NO¹⁴⁺ at a bond length of 0.6: finding a lower bound with a short, complete proof

An electron moves around two fixed nuclei on the z axis: A, of charge 8, at z = −0.3, and B, of charge 7, at z = 0.3. Its distances are a from A and b from B. E is the ground-state energy. In atomic units, without the constant Coulomb energy between A and B,
  H = −∇²/2 + V, with V = −8/a − 7/b.
A large variational calculation gives a computed E, which guides the searches but is not used in the proofs. The task is to prove a lower bound without a basis set, and to find an upper bound.

Use the prolate spheroidal coordinates λ = 5(a + b)/3 and μ = 5(a − b)/3, and let p = λ² − μ², so that λ ≥ 1, −1 ≤ μ ≤ 1 and V = 10μ/(3p) − 50λ/p. The lowest state is unique and has no nodes, so it is a function of λ and μ. With Δ = ∇²,
  |∇λ|² = 100(λ² − 1)/(9p), |∇μ|² = 100(1 − μ²)/(9p), ∇λ·∇μ = 0, Δλ = 200λ/(9p), Δμ = −200μ/(9p).

The local energy of φ = exp(−S) is
  W = Hφ/φ = V + ΔS/2 − |∇S|²/2.
For any state ψ of this form, integration by parts gives ⟨ψ|H − W|ψ⟩ = ∫|∇ψ − ψ∇φ/φ|²/2 ≥ 0, so E ≥ inf W (Barta's inequality). Here S must be finite inside the region. It may have cusps, but no kink across a surface, which would add a delta function to W. To be checked by hand, the proof must be short, so allow at most 15 terms in the numerator of W minus a constant, as one fraction in λ and μ. Limits are for ε → 0⁺. Proved bounds are rounded outwards, the window comes from the printed bounds, and its percentage is rounded up.

A beam search adds simple terms to S one at a time, within that limit, with constants sized from the variational calculation. At each step it keeps up to three forms of S, judged by their gap to the computed E and the length of the numerator, and in all it tries about 60. The steps below retrace the start of the winning form, and show in hindsight that all but the last fall short of the final bound. Each new term is compared with others that are picked afterwards, from those that do clearly worse, or from the best few of those that are too long for the search.

Start with S = αλ + βμ, for which
  W = −50α²(λ² − 1)/(9p) − 50β²(1 − μ²)/(9p) + 50(2α − 9)λ/(9p) + 10(3 − 10β)μ/(9p).
A search over simple configurations finds a few that bound inf W from above.
  At λ = 1 + ε, μ = −1 (at A), εW tends to C₁ = 50α/9 + 50β/9 − 80/3, which must not be negative.
  At λ = 1, μ = 1 − ε (at B), εW tends to C₂ = 50α/9 − 50β/9 − 70/3, which must not be negative.
  At λ = 1.5, μ = 1 (on the axis, 0.15 from B), W is W₁ = −50α²/9 + 40α/3 − 80β/9 − 172/3.
So inf W ≤ W₁ + 18C₁/5 + 2C₂ = −50α²/9 + 400α/9 − 200 = −1000/9 − 50(α − 4)²/9. Whatever the coefficients, that is at most −111.

Some candidates for a term γf, with all the coefficients optimized (computed):
  f | terms in the numerator | best γ | inf W
  μ²/(1 + μ²) | 21 | −3.2 | −55
  μ⁴ | 10 | −0.55 | −56
  ln(1 + λ²) | 13 | no gain (meaning under about 1% of what is left to gain)
  μ⁵ | 11 | no gain
  1/(4 − μ) | 17 | −65 | −48
  λμ² | 11 | −1.3 | −63
  μ² | 7 | −1.0 | −48
Another candidate within the limit, ln(1 + μ²), does better at this step. But the winning form has f = μ², for which Δf = 200(1 − 3μ²)/(9p), so that S = αλ + βμ + γμ².
The winning form has one more term, ln(0.5 + μ²), which raises inf W to about −45.5 (computed). But no short proof is found beyond this step, so stop here.
This step's optimum has α ≈ 2.68, β ≈ 0.454 and γ ≈ −1.00. To leave room to round the coefficients, aim for E ≥ −49. The best bound proved along the way is E ≥ −45.7, with S = 64λ/25 + 3μ/10 − 13μ²/25 − 18 ln(0.5 + μ²)/25, but its proof is not short enough to check by hand.

Round the coefficients to fractions one at a time, optimizing the rest again. Repeat with larger denominators, and keep the shortest proof found. With S = 2.7λ + 0.4μ − μ²,
  p(V + 49) = 49λ² − 50λ + 10μ/3 − 49μ²
  pΔS/2 = 30λ − 100/9 − 40μ/9 + 100μ²/3
  p|∇S|²/2 = 81(λ² − 1)/2 + 50(1 − μ²)(0.4 − 2μ)²/9
The variables separate, as p(W + 49) = F + G with
  F = 81/2 − 20λ + 17λ²/2
  G = −12 + 70μ/9 − 37μ² − 80μ³/9 + 200μ⁴/9
Numerically, F is lowest near λ = 1.18, at 28.74, and G near μ = −0.83, at −28.32. As p > 0, it is enough to prove F ≥ 28.5 and G ≥ −28.5.
Clearing the denominators of F,
  N = 2(F − 28.5) = 24 − 40λ + 17λ²
Put λ = 1 + w, with w ≥ 0. Then
  N = 1 − 6w + 17w²
    Its terms come closest to cancelling near w = 0.24, so try simple squares, including some that are small there, and choose among them by linear programming:
    = (1 − 4w)² + 2w + w²
Clearing the denominators of G,
  M = 18(28.5 + G) = 297 + 140μ − 666μ² − 160μ³ + 400μ⁴
Put μ = 2v − 1, with 0 ≤ v ≤ 1. Then
  M = 51 − 1216v + 8856v² − 14080v³ + 6400v⁴ = 51(1 − 12v + 11v²)² + 308v²(1 − v)² + 79v²(1 − v²) + 8v + 3v²
In the final forms, every term is a product of squares and of factors that are nonnegative in the allowed ranges, so W ≥ −49 everywhere, and E ≥ −49.

For an upper bound, try ψ = P exp(−S), with S = αλ and P a polynomial. With the parameters optimized (computed), a constant polynomial gives −37.89. Add up to three more terms, one at a time, for as long as each closes at least 5% of the gap to the computed E and leaves the working short.
For the first of them, 10 candidates are tried. The best, and a few of those that do clearly worse, would give:
  μ: −39.26
  μ²: −42.35
  μ³: −38.60
Keep μ².
The other nine are tried for the next term, and are listed in the same way:
  μ³: −43.33
  λμ: −43.23
  μ: −43.45
Keep μ.
The other eight are tried for the next term, and are listed in the same way:
  λ²μ²: −43.45
  μ³: −44.00
  λμ²: −43.45
  μ⁴: −43.63
Keep μ³.

Take S = 18λ/7 and P = 3 + 9μ² − 4μ − 5μ³. By the variational principle E ≤ ⟨WP² + |∇P|²/2⟩/⟨P²⟩, where ⟨X⟩ is the mean of X with weight exp(−2S). Here
  W = V + ΔS/2 − |∇S|²/2 = 10(540 − 315λ + 49μ − 540λ²)/(147p)
  P² = 9 − 24μ + 70μ² − 102μ³ + 121μ⁴ − 90μ⁵ + 25μ⁶
  |∇P|²/2 = 50(16 − 144μ + 428μ² − 396μ³ − 219μ⁴ + 540μ⁵ − 225μ⁶)/(9p)
The volume element is proportional to λ² − μ², with μ from −1 to 1 and λ from 1 to ∞. Every integrand is then a polynomial times exp(−kλ), and the integrals Aₙ of λⁿ exp(−kλ) obey Aₙ = A₀ + nAₙ₋₁/k.
With the exact means, ⟨P²⟩ ≈ 45.051 and ⟨WP² + |∇P|²/2⟩ ≈ −1982.0, which proves E ≤ −43.99.

Together, −49 ≤ E ≤ −43.99, a window of 5.01. The continuum starts at 0, so the state is bound, and the window is at most 12% of its binding energy.